A rotating quantum dot: 4 spin-polarized electrons with angular momentum 11 at coupling 1/2

In the 2D continuum and in oscillator units, 4 spin-polarized electrons have H = Σ (pᵢ² + rᵢ²)/2 + Σ 1/(2rᵢⱼ), with six pairs. Bound the lowest energy E with total angular momentum 11.

Final and intermediate bounds are rounded outwards (lower ones down, upper ones up), with their coefficients rounded in the safe direction. Gaps come from the printed bounds.

1. No repulsion. Angular momentum 11 takes at least 11 quanta, so E ≥ 11 + 4 = 15.

2. A tangent. 1/r is convex in r², so 1/r ≥ 3/(2d) − r²/(2d³) for any d > 0, which leaves a solvable oscillator. The sum of rᵢⱼ² is the particle number times the sum of squared distances from the centre of mass, so only the relative modes soften, to a frequency Ω. Here Ω² = 1 − 2/d³ and the constant is 4.5/d. The 11 quanta cost 1 each in the centre of mass and Ω < 1 otherwise, so with zero-point motion the oscillators give at least 1 + 14Ω. At and near the optimized d:
d = 2.8: Ω = √(1 − 2/2.8³) ≥ 0.9533 and E ≥ 1 + 14·0.9533 + 4.5/2.8 ≥ 15.9533
d = 3.1: Ω = √(1 − 2/3.1³) ≥ 0.9658 and E ≥ 1 + 14·0.9658 + 4.5/3.1 ≥ 15.9728
d = 3.9: Ω = √(1 − 2/3.9³) ≥ 0.9829 and E ≥ 1 + 14·0.9829 + 4.5/3.9 ≥ 15.9144

3. The hyperradius. With ρ² = Σ rᵢⱼ²/4, convexity bounds the repulsion by g/ρ, where g = (1/2)·6^(3/2)/√4 ≥ 3.6742. States with exactly 11 quanta have densities ρʲexp(−ρ²) with j ≤ 27, so ⟨ρ⟩ ≤ Γ(29/2)/Γ(14) ≤ 3.7085, and the others lie at least 2 higher. By Bazley's projection, E ≥ 15 + min(3.6742/3.7085, 2) ≥ 15.9907.

4. A determinant. Fill the unit oscillator's orbitals, labelled by right and left circular quanta: (1,0) (2,0) (3,0) (5,0) for all spins parallel. The pair distribution follows from the form factors ⟨a|e^(ik·r)|b⟩, quoted without e^(−x/2), where x = k²/2. Each mode contributes the Laguerre polynomial Lₙ(y) on the diagonal, and the squared modulus (m!/n!)y^(n−m)[Lₘ^(n−m)(y)]² between m < n quanta, with y = x/2. The squared form factors between different orbitals are x − x²/2 + x³/16 for (1,0)(2,0); 3x²/8 − x³/8 + x⁴/96 for (1,0)(3,0); 5x⁴/384 − x⁵/384 + x⁶/7680 for (1,0)(5,0); 3x/2 − 3x²/2 + x³/2 − x⁴/16 + x⁵/384 for (2,0)(3,0); 5x³/24 − 5x⁴/48 + 7x⁵/384 − x⁶/768 + x⁷/30720 for (2,0)(5,0); 5x²/4 − 5x³/4 + 15x⁴/32 − x⁵/12 + 23x⁶/3072 − x⁷/3072 + x⁸/184320 for (3,0)(5,0).
The diagonal form factors sum to 4 − 11x/2 + 7x²/4 − 11x³/48 + 5x⁴/384 − x⁵/3840, whose square is 16 − 44x + 177x²/4 − 253x³/12 + 91x⁴/16 − 1819x⁵/1920 + 1163x⁶/11520 − 317x⁷/46080 + 71x⁸/245760 − x⁹/147456 + x¹⁰/14745600.
Exchange removes the sum of all squared moduli, 4 − 6x + 25x²/2 − 223x³/24 + 7x⁴/2 − 703x⁵/960 + 2081x⁶/23040 − 307x⁷/46080 + 71x⁸/245760 − x⁹/147456 + x¹⁰/14745600.
Halving the rest, Σ⟨e^(ik·rᵢⱼ)⟩ = (6 − 19x + 127x²/8 − 283x³/48 + 35x⁴/32 − 413x⁵/3840 + 49x⁶/9216 − x⁷/9216)e^(−x). By Fourier transformation, xʲe^(−x) adds to ⟨rˢ⟩ the Gaussian's value times (−s/2)(1 − s/2)…(j − 1 − s/2).
In Σ⟨1/rᵢⱼ⟩ the powers of x count as 1, 1/2, 3/4, 15/8, … times √(π/2), which gives (6 − 19/2 + 381/32 − 1415/128 + 3675/512 − 26019/8192 + 56595/65536 − 15015/131072)·√(π/2) ≤ 2.6347.
Its centre of mass isn't in the ground state, so the determinant is kept whole, with the oscillator energy 15, half of it kinetic.

5. The upper bound. Stretching that state by t gives ⟨H⟩ ≤ 15/(2t²) + 15t²/2 + 1.3174/t. At t = 1.02, E ≤ 16.3034.

Result: 15.9907 ≤ E ≤ 16.3034. Relative to the trial energy's rise above step 1, 1.3034, the gaps are 25.4% (tangent) and 24.0% (hyperradius).

The single tangent and the same determinant at other couplings, with gaps relative to the upper bound's rise above 15:
Coupling 0.1: 15.19601 ≤ 1 + 14·√(1 − 0.4/3.1³) + 0.9/3.1 ≤ E ≤ (15/2)(1.004² + 1/1.004²) + 0.26347/1.004 ≤ 15.26290, a gap of 25.4%
Coupling 0.3: 15.5861 ≤ 1 + 14·√(1 − 1.2/3.1³) + 2.7/3.1 ≤ E ≤ (15/2)(1.013² + 1/1.013²) + 0.79041/1.013 ≤ 15.7853, a gap of 25.4%
Coupling 0.75: 16.4538 ≤ 1 + 14·√(1 − 3/3.1³) + 6.75/3.1 ≤ E ≤ (15/2)(1.03² + 1/1.03²) + 1.976025/1.03 ≤ 16.9447, a gap of 25.2%
Coupling 1.25: 17.4033 ≤ 1 + 14·√(1 − 5/3.2³) + 11.25/3.2 ≤ E ≤ (15/2)(1.05² + 1/1.05²) + 3.293375/1.05 ≤ 18.2081, a gap of 25.1%
Coupling 2.5: 19.711 ≤ 1 + 14·√(1 − 10/3.3³) + 22.5/3.3 ≤ E ≤ (15/2)(1.1² + 1/1.1²) + 6.58675/1.1 ≤ 21.262, a gap of 24.8%

Second case. 4 electrons (3 up, 1 down) have H = Σ (pᵢ² + rᵢ²)/2 + Σ 1/(2rᵢⱼ), with six pairs.

1. No repulsion. As in the last case.

2. A tangent. As in the last case.

3. The hyperradius. As in the last case.

4. A determinant. Fill the unit oscillator's orbitals, labelled by right and left circular quanta: (1,0) (2,0) (3,0) for spin up; (5,0) for spin down. The squared form factors between different orbitals are x − x²/2 + x³/16 for (1,0)(2,0); 3x²/8 − x³/8 + x⁴/96 for (1,0)(3,0); 3x/2 − 3x²/2 + x³/2 − x⁴/16 + x⁵/384 for (2,0)(3,0).
The diagonal form factors sum to 4 − 11x/2 + 7x²/4 − 11x³/48 + 5x⁴/384 − x⁵/3840, whose square is 16 − 44x + 177x²/4 − 253x³/12 + 91x⁴/16 − 1819x⁵/1920 + 1163x⁶/11520 − 317x⁷/46080 + 71x⁸/245760 − x⁹/147456 + x¹⁰/14745600.
Exchange removes the sum of all squared moduli, 3 − x + 5x²/4 − 13x³/24 + 11x⁴/96 − x⁵/96 + x⁶/2304 (spin up) and 1 − 5x + 35x²/4 − 20x³/3 + 505x⁴/192 − 563x⁵/960 + 89x⁶/1152 − 7x⁷/1152 + 41x⁸/147456 − x⁹/147456 + x¹⁰/14745600 (spin down).
Halving the rest, Σ⟨e^(ik·rᵢⱼ)⟩ = (6 − 19x + 137x²/8 − 111x³/16 + 565x⁴/384 − 673x⁵/3840 + 67x⁶/5760 − 37x⁷/92160 + x⁸/184320)e^(−x).
In Σ⟨1/rᵢⱼ⟩ the powers of x count as 1, 1/2, 3/4, 15/8, … times √(π/2), which gives (6 − 19/2 + 411/32 − 1665/128 + 19775/2048 − 42399/8192 + 15477/8192 − 111111/262144 + 45045/1048576)·√(π/2) ≤ 2.9133.
Its centre of mass isn't in the ground state, so the determinant is kept whole, with the oscillator energy 15, half of it kinetic.

5. The upper bound. Stretching that state by t gives ⟨H⟩ ≤ 15/(2t²) + 15t²/2 + 1.4567/t. At t = 1.024, E ≤ 16.4395.

Result: 15.9907 ≤ E ≤ 16.4395. Relative to the trial energy's rise above step 1, 1.4395, the gaps are 32.4% (tangent) and 31.2% (hyperradius).

The single tangent and the same determinant at other couplings, with gaps relative to the upper bound's rise above 15:
Coupling 0.1: 15.19601 ≤ 1 + 14·√(1 − 0.4/3.1³) + 0.9/3.1 ≤ E ≤ (15/2)(1.005² + 1/1.005²) + 0.29133/1.005 ≤ 15.29063, a gap of 32.6%
Coupling 0.3: 15.5861 ≤ 1 + 14·√(1 − 1.2/3.1³) + 2.7/3.1 ≤ E ≤ (15/2)(1.014² + 1/1.014²) + 0.87399/1.014 ≤ 15.8678, a gap of 32.5%
Coupling 0.75: 16.4538 ≤ 1 + 14·√(1 − 3/3.1³) + 6.75/3.1 ≤ E ≤ (15/2)(1.036² + 1/1.036²) + 2.184975/1.036 ≤ 17.1466, a gap of 32.3%
Coupling 1.25: 17.4033 ≤ 1 + 14·√(1 − 5/3.2³) + 11.25/3.2 ≤ E ≤ (15/2)(1.06² + 1/1.06²) + 3.641625/1.06 ≤ 18.5375, a gap of 32.1%
Coupling 2.5: 19.711 ≤ 1 + 14·√(1 − 10/3.3³) + 22.5/3.3 ≤ E ≤ (15/2)(1.11² + 1/1.11²) + 7.28325/1.11 ≤ 21.890, a gap of 31.6%

Those upper bounds use this case's own determinant. H doesn't involve spin, so every level of the more polarized first case also occurs here, and its upper bounds carry over. At coupling 1/2 that improves 16.4395 to E ≤ 16.3034.